Anticommutation bounds for Ising bonds with mixed axes on a 16-site fragment of the simple cubic lattice

With Pauli matrices X, Y, Z on 16 sites, H is the sum of
−3XᵢXⱼ on i–j = 1–2, 1–5, 2–6, 3–9, 4–10, 7–13, 8–14, 11–15, 12–16, 15–16
−ZᵢZⱼ on i–j = 3–6, 4–5, 5–6, 5–8, 5–11, 6–7, 6–12, 9–12, 10–11, 11–12, 11–14, 12–13
Bound its lowest eigenvalue E₀.

Bounds, including those on the stars' eigenvalues, are rounded outwards (lower ones down, upper ones up). Percentages come from the printed bounds.

The 22 terms alone give E₀ ≥ −10×3 − 12×1 = −42. If strings P anticommute in pairs, (Σ cP)² = Σ c². Split H into such groups, and add up their minima:
  −3X₁X₅ − Z₅Z₆ ≥ −√10
  −3X₂X₆ − Z₆Z₁₂ ≥ −√10
  −3X₃X₉ − Z₉Z₁₂ ≥ −√10
  −3X₄X₁₀ − Z₁₀Z₁₁ ≥ −√10
  −3X₇X₁₃ − Z₆Z₇ ≥ −√10
  −3X₈X₁₄ − Z₁₁Z₁₄ ≥ −√10
  −3X₁₁X₁₅ − Z₅Z₁₁ ≥ −√10
  −3X₁₂X₁₆ − Z₁₂Z₁₃ ≥ −√10
  the 6 terms left, one by one, ≥ −10
So E₀ ≥ −2×3 − 8×√10 − 4×1 ≥ −35.299.

Halving some terms between two groups does better:
  −3X₁X₂ ≥ −3
  −3X₁X₅ − Z₅Z₁₁ ≥ −√10
  −1.5X₂X₆ − Z₅Z₆ ≥ −√3.25
  −1.5X₂X₆ − Z₆Z₇ ≥ −√3.25
  −1.5X₃X₉ − Z₃Z₆ ≥ −√3.25
  −1.5X₃X₉ − Z₉Z₁₂ ≥ −√3.25
  −3X₄X₁₀ − Z₄Z₅ ≥ −√10
  −3X₇X₁₃ − Z₁₂Z₁₃ ≥ −√10
  −1.5X₈X₁₄ − Z₅Z₈ ≥ −√3.25
  −1.5X₈X₁₄ − Z₁₁Z₁₄ ≥ −√3.25
  −1.5X₁₁X₁₅ − Z₁₀Z₁₁ ≥ −√3.25
  −1.5X₁₁X₁₅ − Z₁₁Z₁₂ ≥ −√3.25
  −3X₁₂X₁₆ − Z₆Z₁₂ ≥ −√10
  −3X₁₅X₁₆ ≥ −3
So E₀ ≥ −2×3 − 4×√10 − 8×√3.25 ≥ −33.072.

Or split H into stars, each with half of each of one site's bonds. Their lowest eigenvalues are at least −3 for {1,2,15,16}, −1.582 for {3,4,7,8,9,10,13,14} and −2.501 for {5,6,11,12}, so E₀ ≥ −34.66.

From above, take a stabilizer state with X₁X₂ = X₁X₅ = X₂X₆ = X₃X₉ = X₄X₁₀ = X₇X₁₃ = X₈X₁₄ = X₁₁X₁₅ = X₁₂X₁₆ = X₁₅X₁₆ = +1. The other 12 terms average 0, as each anticommutes with one of these (Z₃Z₆ with X₂X₆, Z₄Z₅ with X₁X₅, Z₅Z₆ with X₁X₅, Z₅Z₈ with X₁X₅, Z₅Z₁₁ with X₁X₅, Z₆Z₇ with X₂X₆, Z₆Z₁₂ with X₂X₆, Z₉Z₁₂ with X₃X₉, …). So E₀ ≤ −10×3 = −30.

A Lanczos vector on 65,536 states certifies E₀ ≤ −31.25569. Relative to that upper bound, the groups are 5.8% off, the stars 11% and the stabilizer state 4.0%. A moment bound minimizes ⟨H⟩ requiring only ⟨O†O⟩ ≥ 0, for O in the span of 1 and:
  the 48 single Paulis (19 moments after symmetry): no gain over −42
  the 22 terms, knowing only which anticommute (Lovász): E₀ ≥ −32.833, 5.0% off
  the terms, with their true products (43 moments): E₀ ≥ −32.833, 5.0% off
  + all strings on a site or bond (118 moments, 0.1 s): E₀ ≥ −31.399, 0.46% off
  + products of touching terms (243 moments, 0.3 s): E₀ ≥ −31.2573, 0.0052% off
  + products of any two terms (827 moments, 7 s): E₀ ≥ −31.2557, <0.001% off

Uncertified means of each type of term:
term | Lovász | last relaxation | a ground state
XX | 0.915 | 0.946 | 0.946
ZZ | 0.447 | 0.241 | 0.241